Building the Kantorovich potential of four electrons on 8 sites of a diamond lattice

A finite lattice model has four electrons, at most one per site. With coordinates in units of 1/√3, the sites are A (3,0,0), B (1,2,0), C (0,1,1), D (4,1,1), E (2,3,1), F (1,0,2), G (3,2,2), H (2,1,3). The Coulomb pair energy 120/r is rounded to w = 120, 73, 63, 52 at squared distances r² = 1, 8/3, 11/3, 16/3. The mean occupations are ρ = A 0.3, B 0.3, C 0.2, D 0.7, E 0.7, F 0.3, G 0.9, H 0.6. A plan is a mixture of configurations (lists of occupied sites) with these means, and V is the least mean repulsion of any plan. No quantum state with these occupations has less.

The pair energies are
   B   C   D   E   F   G   H
A 73  63 120  63  73  73  63
B    120  63 120  73  73  63
C         52  73 120  63  73
D             73  63 120  73
E                 63 120  73
F                     73 120
G                        120

Given any potential u on the sites, call a configuration's repulsion minus its sum of u its net energy. If c is the lowest of the 70 net energies, averaging gives V ≥ c + Σ u_i ρ_i. Start from the potential of ρ less the one unit of charge nearest the site (its own first), rounded: u = A 204, B 215, C 192, D 251, E 255, F 210, G 306, H 251. The lowest is CDEH, with c = 417 − 192 − 251 − 255 − 251 = −532, so V ≥ −532 + 1007.3 = 475.3.

If every lowest configuration has at most k electrons in a set S, but ρ(S) > k, raising u on S by δ gains δ(ρ(S) − k), until a fuller configuration ties. Each step scans many sets for an S with a large gain. It lists the configurations that are lowest, then one that ties with them soonest and its present net energy.
1. S = G has ρ = 0.9 but gets none from CDEH. BDFG has 1 there, at 465 − 215 − 251 − 210 − 306 = −517, so δ = 15. Now u = (204, 215, 192, 251, 255, 210, 321, 251), c = −532, V ≥ 488.8.
2. S = EG has ρ = 1.6 but gets 1 from BDFG, CDEH. AEFG has 2 there, at 465 − 204 − 255 − 210 − 321 = −525, so δ = 7. Now u = (204, 215, 192, 251, 262, 210, 328, 251), c = −539, V ≥ 493.
3. S = GH has ρ = 1.5 but gets 1 from AEFG, BDFG, CDEH, DEFG. ABGH has 2 there, at 465 − 204 − 215 − 328 − 251 = −533, so δ = 6. Now u = (204, 215, 192, 251, 262, 210, 334, 257), c = −545, V ≥ 496.
4. S = CG has ρ = 1.1 but gets 1 from ABGH, AEFG, AEGH, BDFG, BDGH, CDEH, DEFG. CDEG has 2 there, at 501 − 192 − 251 − 262 − 334 = −538, so δ = 7. Now u = (204, 215, 199, 251, 262, 210, 341, 257), c = −552, V ≥ 496.7.

The lowest configurations can now be mixed into ρ, and such a plan attains the bound:
probability | configuration | repulsion | sum of u
0.3 | AEGH | 63 + 73 + 63 + 120 + 73 + 120 = 512 | 1064
0.2 | BDGH | 63 + 73 + 63 + 120 + 73 + 120 = 512 | 1064
0.2 | DEFG | 73 + 63 + 120 + 63 + 120 + 73 = 512 | 1064
0.1 | BDFG | 63 + 73 + 73 + 63 + 120 + 73 = 465 | 1017
0.1 | CDEG | 52 + 73 + 63 + 73 + 120 + 120 = 501 | 1053
0.1 | CDEH | 52 + 73 + 73 + 73 + 73 + 73 = 417 | 969
Hence V = 0.3·512 + 0.2·512 + 0.2·512 + 0.1·465 + 0.1·501 + 0.1·417 = 496.7, which is 98.61 below the mean field, Σ_{i<j} w_ij ρ_i ρ_j = 595.31. Relative to that 98.61, the gap was 22% initially, 8.0% after step 1, 3.8% after step 2 and 0.71% after step 3.

A state with this density exceeds V by its mean net energy above c. The next configurations are ACEG (1 above), CDGH (5 above), ACGH (6 above), CEGH (15 above), ABFG (20 above) and DEGH (20 above). So any state with this density, quantum or classical, whose repulsion is at most 496.8 has at least 90% of its probability on the eight lowest ones.